Ground state of 34 particles with the Yukawa repulsion exp(−3r)/r in a 2D harmonic trap

34 identical classical particles move in 2 dimensions, each with the energy U = ρ²/2 at distance ρ from the centre. Each of the 561 pairs adds v = exp(−3r)/r, with r the straight-line distance. Enclose the lowest energy E₀ over all configurations.

Bounds are rounded outwards (lower ones down, upper ones up). Gaps come from the printed bounds.

The tangent in r² at r = 1.4 gives v ≥ 0.03856 − 0.014209r² (rounded outwards). As Σ_pairs r² ≤ 34 Σρ², each particle is left with U − 0.483106ρ² ≥ 0, and E₀ ≥ 21.6. A regular 34-gon at ρ = 1.79 has the distances 0.33, 0.658, 0.98, 1.293, 1.596, 1.885, 2.157, 2.412, 2.646, 2.857, 3.044, 3.205, 3.338, 3.443, 3.519, 3.565, 3.58. Unrounded, they give v = 1.124, 0.2113, 0.05401, 0.01597, 0.005224, 0.001859, 0.0007164, 0.0002988, 0.0001350, 6.636×10⁻⁵, 3.555×10⁻⁵, 2.084×10⁻⁵, 1.340×10⁻⁵, 9.479×10⁻⁶, 7.390×10⁻⁶, 6.361×10⁻⁶, 6.051×10⁻⁶, with U = 1.60205, so E₀ ≤ 102.6.

The best of 600 numerical descents (3 mirror lines), with its particles grouped by ρ, and with distances and energies from the unrounded positions:
particles | ρ | azimuths φ (°) | nearest r | ΣU | Σv within
1 | 0 | – | 0.603 | 0 | 0
6 | 0.604 | 23 83 143 203 263 323 | 0.603 | 1.0933 | 1.9404
12 | 1.1 to 1.23 | 23 54 83 113 143 174 203 233 263 294 323 353 | 0.61 to 0.62 | 8.1265 | 3.4912
15 | 1.74 to 1.87 | 0 23 47 70 96 120 143 167 190 216 240 263 287 310 336 | 0.65 to 0.67 | 24.1768 | 2.2611
Pairs between rows add 1.6248 (1 with 2), 0.3272 (1 with 3), 0.0389 (1 with 4), 4.9445 (2 with 3), 0.5378 (2 with 4), 5.2435 (3 with 4). The total, verified and rounded up, gives E₀ ≤ 53.806.

Let K(x, x′) = Σ_m K_m(ρ, ρ′) cos m(φ − φ′). If each K_m is a positive semidefinite form in a few functions of ρ, then Σ_ij K, with i = j included, is a sum of squares. Subtracting it and sharing the one-body terms among the pairs gives E₀ ≥ 561 min [v − 2K(x, x′) + W(x) + W(x′)] with W = [U − K(x, x)]/33. With functions adapted to the trial configuration above, a semidefinite program picks K at sampled positions, and the minimum is then bounded rigorously on small cells, and far out by the growth of U. Its dual, the relaxed optimum, is a pair distribution that no configuration need have. The table gives its (uncertified) particle count and mean ρ in zones cut midway between the rows above. Gaps are relative to 34a|v′(a)| = 24.5, with a = 0.619 the median nearest distance.
functions for m = 0, 1, … | relaxed optimum | lower bound | gap | seconds
4 2 2 2 1 1 | 0.07 at 0.17, 10.98 at 0.5, 18.69 at 1.29, 4.26 at 1.83 | 38.2 | 64% | 4.1
5 3 3 3 2 2 1 1 1 | 0.71 at 0.2, 6.64 at 0.54, 12.61 at 1.09, 14.04 at 1.67 | 46.10 | 31% | 5.8
7 5 5 4 4 3 3 3 2 2 1 1 1 | 1.04 at 0.18, 5.47 at 0.58, 12.64 at 1.11, 14.85 at 1.75 | 52.28 | 6.2% | 9.0
9 8 7 7 6 6 5 5 4 4 3 3 3 2 2 2 1 1 1 | 1.07 at 0.07, 6.8 at 0.64, 11.38 at 1.19, 14.75 at 1.8 | 53.567 | 0.98% | 24
11 9 9 8 8 8 7 7 6 6 5 5 4 4 4 3 3 3 2 2 2 1 1 1 | 1.02 at 0.03, 6.26 at 0.62, 11.79 at 1.17, 14.93 at 1.79 | 53.615 | 0.78% | 57

A harmonic costs nothing on a thin ring where its own sum vanishes. On the trial's largest row, the unrounded angles give Σ_ij cos m(φ − φ′) = 0, 0, 0.13, 0, 0, 0.17, 0, 0, 0.38, 0, 0, 1.74, 0, 0 for m = 1 to 14. Most of the best kernel's gap of 0.191 is lost in passing from sampled positions to whole cells.

The number n of particles with ρ < 0.875 is 7 in the trial and 7.31 in the best kernel's relaxed optimum. Adding up the table's zones by their means would give 7.28, but the cut runs through a zone. Once n is fixed, pairs with two, one or no particles there can have separate minima. For n = 7 a new kernel gives 21 × 0.095034 + 189 × 0.095462 + 351 × 0.09571 ≥ 53.632. One more kernel is made for n = 0 to 6 together and one for n = 8 to 34 together (138 s in all), and each n takes the best bound from any kernel, the earlier ones included:
n | E, at least
0 to 1 | 53.832
2 | 53.801
3 | 53.768
4 | 53.733
5 | 53.695
6 | 53.656
7 | 53.632
8 | 53.631
9 | 53.643
10 | 53.656
11 | 53.669
12 | 53.683
13 | 53.697
14 | 53.711
15 | 53.725
16 | 53.740
17 | 53.755
18 | 53.770
19 | 53.786
20 | 53.802
21 to 34 | 53.819
Bounds above 53.806 rule out all but n = 2 to 20 for a ground state. In all, 53.631 ≤ E₀ ≤ 53.806, a gap of 0.71% against the tangent's 131%.